Moment hierarchy for the transverse-field Ising ferromagnet on the dice lattice, h = 3

Spins 1/2 with Pauli matrices X, Y, Z sit on the infinite dice lattice (the dual of the tiling 3.6.3.6). Its 2D cell has three sites (A, B1, B2), and B1(1,0) is B1 shifted by (1,0) cells. Each cell's six bonds are equivalent, with J = −1: A–B1, A–B1(1,0), A–B1(0,1), A–B2, A–B2(−1,0), A–B2(0,−1).
H = Σ J ZᵢZⱼ − h Σ Xᵢ counts each bond once, with h = 3. Bound the ground-state energy per site, e.

Bounds and proved ranges are rounded outwards (lower ends down, upper ends up), and a tiny safety margin can shift even round values. Gaps and percentages come from the printed numbers.

Let z be the mean of ⟨ZZ⟩ over the bonds and x(A), x(B) those of ⟨X⟩ over each letter's sites. Then e = −2z − x(A) − 2x(B). Squares give a first bound. Products are symmetrized, so that anticommuting strings cancel, and a string outside H is bounded by ±1.
Call A site 0 and B1, B2, B1(1,0), B1(0,1), B2(−1,0), B2(0,−1) sites 1 to 6, with T₁ = Z₀Z₁+Z₀Z₂+Z₀Z₃+Z₀Z₄+Z₀Z₅+Z₀Z₆ and T₂ = X₀. For V = −1.2 + 0.11 T₁ + T₂,
  0 ≤ V² = 1.44 − 0.264 T₁ − 2.4 T₂ + 0.0121 T₁² + 0.22 T₁T₂ + T₂².
On average T₁ = 6z, T₂ = x(A), T₁² ≤ 36, T₁T₂ = 0 and T₂² = 1, so −1.584 z − 2.4 x(A) ≥ −2.8756.
Call B1 site 0 and A, A(−1,0), A(0,−1) sites 1 to 3, with T₁ = Z₀Z₁+Z₀Z₂+Z₀Z₃ and T₂ = X₀. For V = −1.2 + 0.22 T₁ + T₂,
  0 ≤ V² = 1.44 − 0.528 T₁ − 2.4 T₂ + 0.0484 T₁² + 0.44 T₁T₂ + T₂².
On average T₁ = 3z, T₂ = x(B), T₁² ≤ 9, T₁T₂ = 0 and T₂² = 1, so −1.584 z − 2.4 x(B) ≥ −2.8756.
Multiplying by 5/12 and 5/6 and adding gives e ≥ −3.5945 + R, with the remainder R = −0.02 z. Since z ≤ 1, R ≥ −0.02. So e ≥ −3.6145.

Any state bounds e from above. These repeat a unit along the given cell vectors, perhaps with commuting or disjoint gates on top, so that interval arithmetic can evaluate them on the infinite lattice.
optimized unit | repeated by | e ≤
three unentangled spins | (1,0) (0,1) | −3.1622
three spins with 6 commuting gates exp(−iθSᶻSᶻ), one a bond, in local axes | (1,0) (0,1) | −3.2027
one 15-site cluster | (2,−3) (1,1) | −3.1909
one 12-site cluster joined by three 4-site gates | (2,0) (0,2) | −3.2078

The matrix ⟨P†Q⟩ over any list of operators is positive semidefinite in every state. A ground state averaged over symmetries keeps its energy, so entries can be equated under translations and 12 point operations, and many vanish or coincide by spin symmetries and time reversal. Optimizing over the remaining entries, or moments, is a semidefinite program, whose dual certificate is verified in interval arithmetic. Lists are centred on A and B1, with 1 included, and reach is the sum of an operator's sites' distances from the centre, in bonds. For example, with A, B1, B2, B1(1,0) as sites 0 to 3, the matrix's real part includes
P \ Q | Z₀ | Z₁ | Z₂ | Z₃ | iY₀
Z₀ | 1 | z | z | z | x(A)
Z₁ | z | 1 | ⟨Z₁Z₂⟩ | ⟨Z₁Z₃⟩ | 0
Z₂ | z | ⟨Z₁Z₂⟩ | 1 | ⟨Z₂Z₃⟩ | 0
Z₃ | z | ⟨Z₁Z₃⟩ | ⟨Z₂Z₃⟩ | 1 | 0
iY₀ | x(A) | 0 | 0 | 0 | 1

rung | operators added (how many at each centre) | moments | e ≥ | relative gap to −3.2078 | uncertified z, x(A), x(B) | seconds
1 | X, Y, Z to reach 1 (21+12); H's own bond strings to reach 1 (6+3) | 21 | −3.3425 | 4.2% | 0.46, 0.74, 0.84 | <0.1
2 | X, Y, Z to reach 3 (93+75); H's own bond strings to reach 7 (72+72) | 212 | −3.2559 | 1.5% | 0.43, 0.73, 0.83 | 0.4
3 | other Pauli strings on bonds to reach 1 (48+24) | 402 | −3.2348 | 0.84% | 0.40, 0.74, 0.85 | 0.7
4 | products of spins two steps apart to reach 2 (189+135) | 1302 | −3.2289 | 0.66% | 0.39, 0.75, 0.85 | 4
5 | X, Y, Z to reach 8 (471+507); H's own bond strings to reach 11 (162+162); other Pauli strings on bonds to reach 3 (144+144) | 5126 | −3.2190 | 0.35% | 0.39, 0.74, 0.85 | 84
Three-spin products live on connected triples.

Starting from rung 4's −3.2289, each group of operators is either dropped or extended by one shell, and the extensions' gains were used to choose rung 5:
operators | e ≥ if dropped | next reach (how many) | moments | e ≥ if extended
X, Y, Z | −3.2427 | 4 (129+147) | 1656 | −3.2245
H's own bond strings | −3.2297 | 9 (114+111) | 1600 | −3.2288
other Pauli strings on bonds | −3.2340 | 3 (144+144) | 2040 | −3.2270
products of spins two steps apart | −3.2348 | not run | – | –
three-spin products | absent | 2 (405+81) | 2671 | −3.2268
Dropping X, Y, Z costs most, 0.0138 or 65% of that rung's gap. Of the extensions that were run, that of X, Y, Z gains most, 0.0044 or 21% of that rung's gap.

Rung 5 raises the −3.6145 worked out above to −3.2190, with a separate certificate that isn't printed. So −3.2190 ≤ e ≤ −3.2078, which is 0.0456 to 0.0568 below the unentangled state's −3.1622. Quantum Monte Carlo on 972 sites at temperature 1/10 gives an uncertified −3.2111 ± 0.0006. Minimizing and maximizing a mean under rung 4 and e ≤ −3.2078 bounds it too.
symmetry-averaged mean | rung 5, uncertified | best trial state | proved range
z | 0.385 | 0.396 | 0.227 to 0.536
x(A) | 0.744 | 0.728 | 0.591 to 0.886
x(B) | 0.852 | 0.843 | 0.755 to 0.938
ZZ on A–A(1,0) (2 steps) | 0.405 | not run | 0.157 to 0.642
ZZ on A–B1(1,1) (3 steps) | 0.307 | not run | 0.101 to 0.506
ZZ on A–B1(−1,0) (3 steps) | 0.298 | not run | 0.094 to 0.504
ZZ on A–A(1,1) (4 steps) | 0.370 | not run | not run
ZZ on A–A(2,0) (4 steps) | 0.364 | not run | not run

At other values of h, rung 4 and a state with commuting gates, its repeating unit and angles chosen afresh for each row, give these bounds, beside the rung's uncertified means:
h | e ≥ | e ≤ | relative gap | z | x(A) | x(B) | ZZ on A–A(1,0)
0 | −2.0001 | −1.9999 | 0.010% | 1.00 | 0.00 | 0.00 | 1.00
1 | −2.1380 | −2.1377 | 0.014% | 0.93 | 0.18 | 0.32 | 0.97
2 | −2.5470 | −2.5411 | 0.23% | 0.73 | 0.42 | 0.61 | 0.82
4 | −4.1371 | −4.1224 | 0.36% | 0.16 | 0.93 | 0.97 | 0.09
5 | −5.1051 | −5.0986 | 0.13% | 0.11 | 0.97 | 0.98 | 0.04
7 | −7.0731 | −7.0709 | 0.031% | 0.07 | 0.98 | 0.99 | 0.02